11 particles with the Yukawa repulsion exp(−5r)/r in a periodic 3D cell

11 identical classical particles lie in a periodic cell of volume 11, which is a 1 : 1 : 2 box. They and their images interact by v(r) = exp(−5r)/r. Enclose e₀, the least value of the energy per particle e.

Bounds, including those on the frustration, are rounded outwards (lower ones down, upper ones up). Gaps come from the printed bounds.

The edges are 1.765, 1.765, 3.53, and the wave exp(2πik·x) with indices (n₁ n₂ n₃) has k² = q/12.463, where q = 4n₁² + 4n₂² + n₃². Take Ewald's split v = s + w with s = ∫ exp(−τr²) exp(−6.25/τ) dτ/√(πτ) over τ > π, and let a hat denote the Fourier transform. Then e = b + ½ Σ s(r) + ½ Σ m ŵ(k). The first sum is over a particle's partners and images, averaged over particles, and the second over k ≠ 0, with m = |Σ exp(2πik·x)|²/121. The constant is b = [ŵ(0) − w(0)]/2 = 0.012788. Both sums are nonnegative, so e₀ ≥ 0.01278.

A Bravais lattice fits if its reciprocal basis has integer indices with determinant ±11. The best found are:
basis | q | first three r (partners) | ½ Σ s | ½ Σ m ŵ | e, at most
(1 −1 −2) (1 0 3) (1 1 −3) | 12, 13, 17 | 0.989 (2), 1.04 (2), 1.123 (2) | 0.006575 | 0.003179 | 0.02255
(1 −1 −1) (1 0 3) (1 2 0) | 9, 13, 20 | 0.864 (2), 1.028 (2), 1.135 (2) | 0.011330 | 0.004764 | 0.02889
(1 −1 0) (1 1 −3) (1 0 4) | 8, 17, 20 | 0.936 (2), 0.963 (2), 0.989 (2) | 0.01101 | 0.00536 | 0.02916
(1 0 2) (1 −1 −3) (0 2 −1) | 8, 17, 17 | 0.922 (4), 1.064 (2), 1.304 (2) | 0.01168 | 0.00544 | 0.02991
The best of 304 numerical descents is lower by 0.00015. A particle's nearest partners average 0.36 at 1.00, 0.91 at 1.04, 3.82 at 1.06–1.08, 2.55 at 1.09–1.10, 0.73 at 1.14 and 1.45 at 1.16, and its verified energy gives e₀ ≤ 0.02240.

Following Delsarte and Yudin, move a function g(x) = Σ g_k cos(2πk·x)/11 from the first sum to the second. Both stay nonnegative if g lies below s summed over images and g_k ≥ −ŵ(k), and the bound rises by [g₀ − g(0)]/2. Linear programs find g, and Taylor bounds on boxes prove the inequality. Gaps are relative to the 0.00961 between b and the upper bound. Unused waves have g_k = 0, so their ½ Σ m ŵ is dropped, which is listed for the best trial on the same scale. The relaxed (dual) optimum can give an unused wave an impossible m ≤ −0.002, and the first with k² < 5.5 is named.
q up to | waves | lower bound | gap | dropped | violated | seconds
4 | 8 | 0.01363 | 91% | 31% | m(1 0 1) = −0.50 | 0.2
9 | 38 | 0.01809 | 45% | 24% | m(1 0 3) = −0.036 | 0.2
13 | 54 | 0.01892 | 36% | 19% | m(2 0 1) = −0.011 | 0.3
29 | 174 | 0.02097 | 15% | under 0.1% | m(1 1 5) = −0.14 | 0.3
45 | 344 | 0.02109 | 14% | under 0.1% | m(0 0 7) = −0.023 | 0.7
57 | 482 | 0.02109 | 14% | under 0.1% | m(3 0 5) = −0.041 | 0.96
So 0.02109 ≤ e₀ ≤ 0.02240.

Some waves of the best certificate, with m averaged over those related by symmetry (uncertified; 0 means zero within the solvers' tolerance):
indices | number | q | k | ŵ | ŵ + g_k | m, relaxed | m, trial
(0 0 1) | 2 | 1 | 0.283 | 0.0474 | 0.0610 | 0 | 0.0012
(0 0 2) | 2 | 4 | 0.567 | 0.0166 | 0.0205 | 0 | 0.0030
(1 0 0) | 4 | 4 | 0.567 | 0.0166 | 0.0196 | 0 | 0.0078
(1 0 1) | 8 | 5 | 0.633 | 0.0119 | 0.0132 | 0 | 0.0058
(1 0 2) | 8 | 8 | 0.801 | 0.00454 | 0.00349 | 0 | 0.012
(1 1 0) | 4 | 8 | 0.801 | 0.00454 | 0.00282 | 0 | 0.0094
(0 0 3) | 2 | 9 | 0.850 | 0.00332 | 0.00288 | 0 | 0.0063
(1 1 1) | 8 | 9 | 0.850 | 0.00332 | 0.00156 | 0 | 0.012
(1 1 2) | 8 | 12 | 0.981 | 0.00132 | 0 | 0.17 | 0.047
(1 0 3) | 8 | 13 | 1.021 | 0.000980 | 0 | 0.032 | 0.042
(0 0 4) | 2 | 16 | 1.133 | 0.000402 | 0 | 0.054 | 0.014
(2 0 0) | 4 | 16 | 1.133 | 0.000402 | 0 | 0.74 | 0.87
(1 1 3) | 8 | 17 | 1.168 | 0.000300 | 0 | 0.81 | 0.87
(2 0 1) | 8 | 17 | 1.168 | 0.000300 | 0 | 0.11 | 0.0055
(1 0 4) | 8 | 20 | 1.267 | 0.000126 | 0.00019 | 0 | 0.0031
(2 0 2) | 8 | 20 | 1.267 | 0.000126 | 6.2×10⁻⁵ | 0 | 0.0060
(2 1 0) | 8 | 20 | 1.267 | 0.000126 | 0 | 0.041 | 0.13
(2 1 1) | 16 | 21 | 1.298 | 9.44×10⁻⁵ | 0 | 0.032 | 0.0042
Over all waves, and from unrounded values, the trial's ½ Σ (ŵ + g_k) m is 87% of the gap, with 24% from (1 0 0), and its pairs' s − g is the rest.

The infinite fcc crystal has e = 0.02063. This cell provably frustrates it, by between 0.00046 and 0.0018 per particle.